Ising model on the stretched diamond lattice, with J₁, J₂, Y and h

The infinite stretched diamond lattice has sites (0,0,0), (1,1,1), repeated with periods (2,2,0), (2,−2,0) and (2,0,2), with metric R² = x² + y² + 3z². Each site has a spin σ = ±1, and H = Σ J σᵢσⱼ + Σ Y σᵢσⱼσₖσₗ − Σ h σᵢ, counting each pair once, with couplings labelled by symmetry class. Y acts on every image of the tetrahedron (−1,1,−1), (0,0,0), (2,2,0), (1,1,1) (8 per site).

class | R² | example | pairs per site
1 | 5 | (0,0,0) to (1,1,1) | 2
2 | 8 | (0,0,0) to (2,2,0) | 2

Bound the ground-state energy per site, E₀, for (J₁, J₂, Y, h) = (6, 2, 2, 7), (3, 2, 1, 17) and (−4, 1, 1, 7).

With spatial averages M = ⟨σ⟩, C = ⟨σᵢσⱼ⟩ and U = ⟨σᵢσⱼσₖσₗ⟩, the energy per site is E = 2J₁C₁ + 2J₂C₂ + 8YU − hM. An inequality that holds in every state of a small cluster can be averaged over all the cluster's symmetry images. That makes it a linear constraint on these moments in any configuration, periodic or not. Below, a, b, c, … are the values on a cluster's sites, in order, and brackets give the classes of their pairs. Each step adds a constraint that the last optimum violates, and minimizes E again. The steps were picked from a wider search, with the final certificate known.

For (6, 2, 2, 7), E = −7M + 12C₁ + 4C₂ + 16U. Term by term, E ≥ −39 at the moments (M, C₁, C₂, U) = (1, −1, −1, −1).
On the pair a (0,0,0), b (2,2,0) [in class 2], L₁ = ⟨(1−a)(1−b)⟩ = 1 − 2M + C₂ ≥ 0. It was −2 at the last optimum; now linear programming gives E ≥ −32 at (0, −1, −1, −1).
On the triangle a (0,0,0), b (2,2,0), c (1,1,1) [ac, bc in class 1; ab in 2], ⟨(a+b+c)²⟩ = 3 + 4C₁ + 2C₂ ≥ 1, as the sum is odd, so L₂ = 1 + 2C₁ + C₂ ≥ 0. It was −2; now E ≥ −31 at (1, −1, 1, −1).
On (0,0,0), (1,1,1) [in class 1], L₃ = ⟨(1−a)(1−b)⟩ = 1 − 2M + C₁ ≥ 0. It was −2; now E ≥ −24 at (0, −1, 1, −1).
On the tetrahedron a (−1,1,−1), b (0,0,0), c (2,2,0), d (1,1,1), add these lines, whose means follow the arrows:
  ab + cd → 2C₁
  abcd → U
Over 2⁴ states the least sum is −1, so L₄ = 1 + 2C₁ + U ≥ 0. It was −2; now E ≥ −20 at (0, 0, −1, −1).
On a (0,0,0), b (−1,−1,1), c (1,1,1), d (−2,0,2), e (0,2,2), add:
  de → C₂
  abcd + abce → 2U
Over 2⁵ states the least sum is −1, so L₅ = 1 + C₂ + 2U ≥ 0. It was −2; now E ≥ −31/2 at (1/2, 0, 1, −1).
On the octahedron a (1,−1,−1), b (2,−2,0), c (0,0,0), d (3,−1,1), e (1,1,1), f (2,0,2), add:
  −(b + c + d + e) − 2(a + f) → −8M
  2(bd + ce) + ab + ac + df + ef → 8C₁
  2(abcd + abce + bdef + cdef) → 8U
Over 2⁶ states the least sum is −8, so L₆ = 1 − M + C₁ + U ≥ 0. It was −1/2; now E ≥ −13 at (1/3, −1/3, −1/3, −1/3).
The certificate is E + 13 = L₃ + 3L₄ + 4L₅ + 5L₆, in which no term is negative. From above, a search of periodic cells suggests σ = −1 only where y ≡ 0 mod 3 (6-site cell). Per cell 8 of 12 and 8 of 12 pairs are antiparallel, which matches the optimum, so E₀ = −13.
Relative to the ordering energy (a uniformly random configuration’s energy minus this one’s), 13, the gap went 200%, 146%, 138%, 85%, 54%, 19%, 0, and dropping one constraint reopens it to 31% (L₄), 54% (L₅) or 19% (L₆). Dropping just L₃ costs nothing. For general couplings the multipliers are (2J₁ + 8J₂ − 16Y + h)/3 on L₃, (4J₁ + 4J₂ − 8Y − h)/3 on L₄, 2J₂ on L₅ and (32Y + h − 4J₁ − 16J₂)/3 on L₆. Varying h alone, the proof holds for 4 ≤ h ≤ 16. Below 4 the structure is beaten by σ = −1 only where z ≡ 0, 1 mod 4 (4-site cell), with moments (0, 0, 1, −1). Above 16 it is beaten by σ = −1 only where y ≡ 0 mod 4 (4-site cell), with moments (1/2, 0, 0, −1/2).

For (3, 2, 1, 17), E = −17M + 6C₁ + 4C₂ + 8U. With L₁ to L₆, E ≥ −15 at (1, 1, 1, −1).
On the sites of L₄, add:
  −(ab + cd) → −2C₁
  abcd → U
Over 2⁴ states the least sum is −1, so L₇ = 1 − 2C₁ + U ≥ 0. It was −2; now E ≥ −13 at (3/5, 1/5, 1/5, −3/5).
On a (1,−1,−1), b (3,1,−1), c (0,0,0), d (4,0,0), e (2,2,0), f (3,−1,1), g (1,1,1), add:
  −(c + d) − 4(b + e + g) − 5(a + f) → −24M
  3(be + eg) + 2(ac + df) → 10C₁
  2(ab + fg) − 3(ce + de) → −2C₂
  ad + cf − (bc + dg) → 0, in a further class 3, with R² = 13
  2af − 2bg → 0, in a further class 4, with R² = 16
  2(aceg + bceg + bdef + bdeg) → 8U
Over 2⁷ states the least sum is −16, so L₈ = 8 − 12M + 5C₁ − C₂ + 4U ≥ 0. It was −4/5; now E ≥ −25/2 at (1/2, 0, 0, −1/2).
The certificate is E + 25/2 = (15/8)L₁ + (23/8)L₃ + (11/4)L₅ + (5/8)L₈. Take σ = −1 only where y ≡ 0 mod 4 (4-site cell). Per cell 4 of 8 and 4 of 8 pairs are antiparallel, which matches the optimum, so E₀ = −25/2.
Relative to the ordering energy, 25/2, the gap went 20%, 4.0%, 0, and dropping one constraint reopens it to 10% (L₁), 2.9% (L₅) or 4.0% (L₈). Dropping just L₃ costs nothing. As C₂ = (1/4)L₁ + (5/4)L₃ + (1/2)L₅ − (1/4)L₈, any configuration within ε of E₀ has −(2/5)ε ≤ C₂ ≤ (10/23)ε.

For (−4, 1, 1, 7), E = −7M − 8C₁ + 2C₂ + 8U. With L₁ to L₈, E ≥ −407/41 at (23/41, 9/41, 5/41, −23/41).
On a (0,0,0), b (−1,−1,1), c (1,1,1), d (2,0,2), e (0,2,2), add:
  a − (b + d + e) → −2M
  −(ac + cd + ce) − 2ab → −5C₁
  bc + de → 2C₂
  abcd + abce → 2U
Over 2⁵ states the least sum is −3, so L₉ = 3 − 2M − 5C₁ + 2C₂ + 2U ≥ 0. It was −4/41; now E ≥ −699/71 at (39/71, 15/71, 11/71, −41/71).
On a (1,−1,−1), b (3,1,−1), c (2,−2,0), d (0,0,0), e (4,0,0), f (2,2,0), g (3,−1,1), k (1,1,1), add:
  −2(a + b + g + k) → −8M
  2(ab + gk) − (cd + ce + df + ef) → 0, in class 2
  acdg + acdk + aceg + adfk + bceg + bdfk + befg + befk → 8U
Over 2⁸ states the least sum is −8, so L₁₀ = 1 − M + U ≥ 0. It was −9/71; now E ≥ −28/3 at (2/3, 1/3, 1/3, −1/3).
The certificate is E + 28/3 = (1/3)L₃ + (5/3)L₇ + L₉ + (13/3)L₁₀. Take σ = −1 only where 3x + z ≡ 0 mod 12 (12-site cell). Per cell 8 of 24 and 8 of 24 pairs are antiparallel, which matches the optimum, so E₀ = −28/3.
Relative to the ordering energy, 28/3, the gap went 6.4%, 5.5%, 0, and dropping one constraint reopens it to 16% (L₇), 1.8% (L₉) or 5.5% (L₁₀). Dropping just L₃ costs nothing. For general couplings the multipliers are (2h − 2J₁ − 5J₂ − 16Y)/3 on L₃, (h − 4J₁ − 10J₂ − 8Y)/3 on L₇, J₂ on L₉ and (4J₁ + 4J₂ + 32Y − h)/3 on L₁₀. Varying h alone, the proof holds for 13/2 ≤ h ≤ 20. Above 20 the structure is beaten by σ = +1 everywhere, with moments (1, 1, 1, 1).

The searches whose results were kept took 2 s.